Moment bounds for ions of spin 1/2 and 3/2 joined by a ligand at 135°

The cluster has six orbitals and eight electrons, with model parameters in eV:
- ion A: orbital d₁ at ε = −4; U = 6
- ligand L: orbitals x and y at ε = −6; U = 3, J = 0.6
- ion B: orbitals d₁, d₂ and d₃ at ε = −12; U = 6, J = 1
Each atom has Σ εᵢnᵢ + U Σ nᵢ↑nᵢ↓, plus Kanamori's (U − 5J/2)nᵢnⱼ − 2J Sᵢ·Sⱼ + J(c†ᵢ↑c†ᵢ↓cⱼ↓cⱼ↑ + h.c.) for each pair of its orbitals. The hopping −t Σσ (c†ᵢσ cⱼσ + h.c.) has t = 0.55 for A(d₁)–L(x); t = −0.55 for B(d₁)–L(x); t = 0.23 for A(d₁)–L(y) and B(d₁)–L(y).

E(S) is this finite model's lowest energy with total spin S, measured from −43 eV, the rounded minimum without hopping. Do high-degree operators on single atoms or bilinears between atoms give the better lower bound?

Bounds are rounded outwards (lower ones down, upper ones up). Gaps and percentages come from the printed numbers, and those marked ≤ are rounded up.

Writing n(s) for n electrons with spin s, the interacting atoms have these lowest energies at and near their fillings:
- A: 0(0) at 0; 1(1/2) at −4; 2(0) at −2
- L: 2(0) at −9.6; 2(1) at −10.8; 3(1/2) at −12; 4(0) at −12
- B: 2(0) at −19; 2(1) at −21; 3(1/2) at −24; 3(3/2) at −27; 4(0) at −23; 4(1) at −25

Without hopping, a lowest state has 1(1/2) on A, 4(0) on L and 3(3/2) on B, at −4 − 12 − 27. With it, numerical eigenvectors give E(0) ≤ 1.5672, E(1) ≤ −0.32764 and E(2) ≤ −0.31606. For certified lower bounds we minimize ⟨H⟩ over symmetric moments that make ⟨X†Y⟩ positive semidefinite for X and Y in one list for the whole cluster, in a state annihilated by Σnᵢ − 8, by the total Sᶻ − S and S⁺, and by operators that lead to an impossible sector. The list always has 1, c, c† and the bilinears within each atom.

One route adds the bilinears between atoms, which gives the D, Q and G conditions. The other makes each interacting atom's density matrix positive, and adds the spin-½ parts of its cubic operators c†cc and quintic ones c†c†ccc, with adjoints, in which just one orbital, a hopping one, appears an odd number of times. For example, with L's orbitals numbered in order, the commutator of c₁↑ with that atom's energy is −6c₁↑ + 3n₁↓c₁↑ + 1.2n₂↑c₁↑ + 1.8n₂↓c₁↑ − 0.6S⁻₂c₁↓ + 0.6c†₁↓c₂↓c₂↑. Spin dressing adds Sᶻc↑ + S⁻c↓, with an ion's spin and another atom's hopping electron.

constraints | moments for each S | seconds | E(1) ≥ | E(2) ≥ | gap/|E(1)|
atomic density matrices | 165, 165 | 0.6 | −0.476 | −0.3185 | 45%
those + cubic | 315, 315 | 1.6 | −0.3436 | −0.31607 | 4.9%
those + cubic + quintic | 827, 827 | 9.3 | −0.3431 | −0.31607 | 4.7%
DQG | 278, 278 | 0.6 | −0.32767 | −0.31607 | ≤0.01%
DQG + atomic density matrices | 323, 323 | 1.4 | −0.32767 | −0.31607 | ≤0.01%
both routes | 923, 923 | 13 | −0.32766 | −0.31607 | ≤0.01%
both + spin dressing | 1227, 1227 | 31 | −0.32766 | −0.31607 | ≤0.01%

For the triplet, which hopping takes down to −0.328 eV, DQG ends within 0.03 meV, while the atomic route leaves 15.46 meV. The trial states put the quintet 11.58 meV above the triplet, and the table proves at least 11.57 meV. These are some uncertified optimal moments for S = 1, each rounded on its own, where a hop is Σσ (c†c + h.c.).

mean of | first row | with cubic | DQG | last row | trial state, symmetrized
electrons in A(d₁) | 1.000 | 1.062 | 1.067 | 1.067 | 1.067
electrons in L(x) | 1.800 | 1.866 | 1.883 | 1.883 | 1.883
electrons in L(y) | 1.987 | 1.979 | 1.982 | 1.982 | 1.982
electrons in B(d₁) | 1.006 | 1.086 | 1.069 | 1.069 | 1.069
electrons in B(d₂) | 1.104 | 1.004 | 1.000 | 1.000 | 1.000
spin squared on A | 0.750 | 0.703 | 0.699 | 0.699 | 0.699
spin squared on B | 3.370 | 3.583 | 3.629 | 3.629 | 3.629
hop A(d₁)–L(x) | 0.791 | 0.535 | 0.480 | 0.480 | 0.480
hop A(d₁)–L(y) | 0.116 | 0.195 | 0.179 | 0.179 | 0.179
hop L(x)–B(d₁) | −0.769 | −0.509 | −0.479 | −0.479 | −0.479
hop L(y)–B(d₁) | 0.106 | 0.184 | 0.179 | 0.179 | 0.179
spin product of A and B | −1.008 | −1.114 | −1.135 | −1.135 | −1.135

Scaling every hopping changes the comparison as follows, leaving out S = 2 (within 1 meV throughout).

S | factor | E(S) ≤ | with cubic | gap | DQG | gap
1 | 0.25 | −0.022080 | −0.022173 | 0.42% | −0.022082 | ≤0.01%
1 | 0.5 | −0.086827 | −0.0882 | 1.6% | −0.086828 | ≤0.01%
1 | 2 | −1.12565 | −1.2255 | 8.9% | −1.12584 | 0.017%
1 | 4 | −3.40991 | −3.694 | 8.3% | −3.41022 | ≤0.01%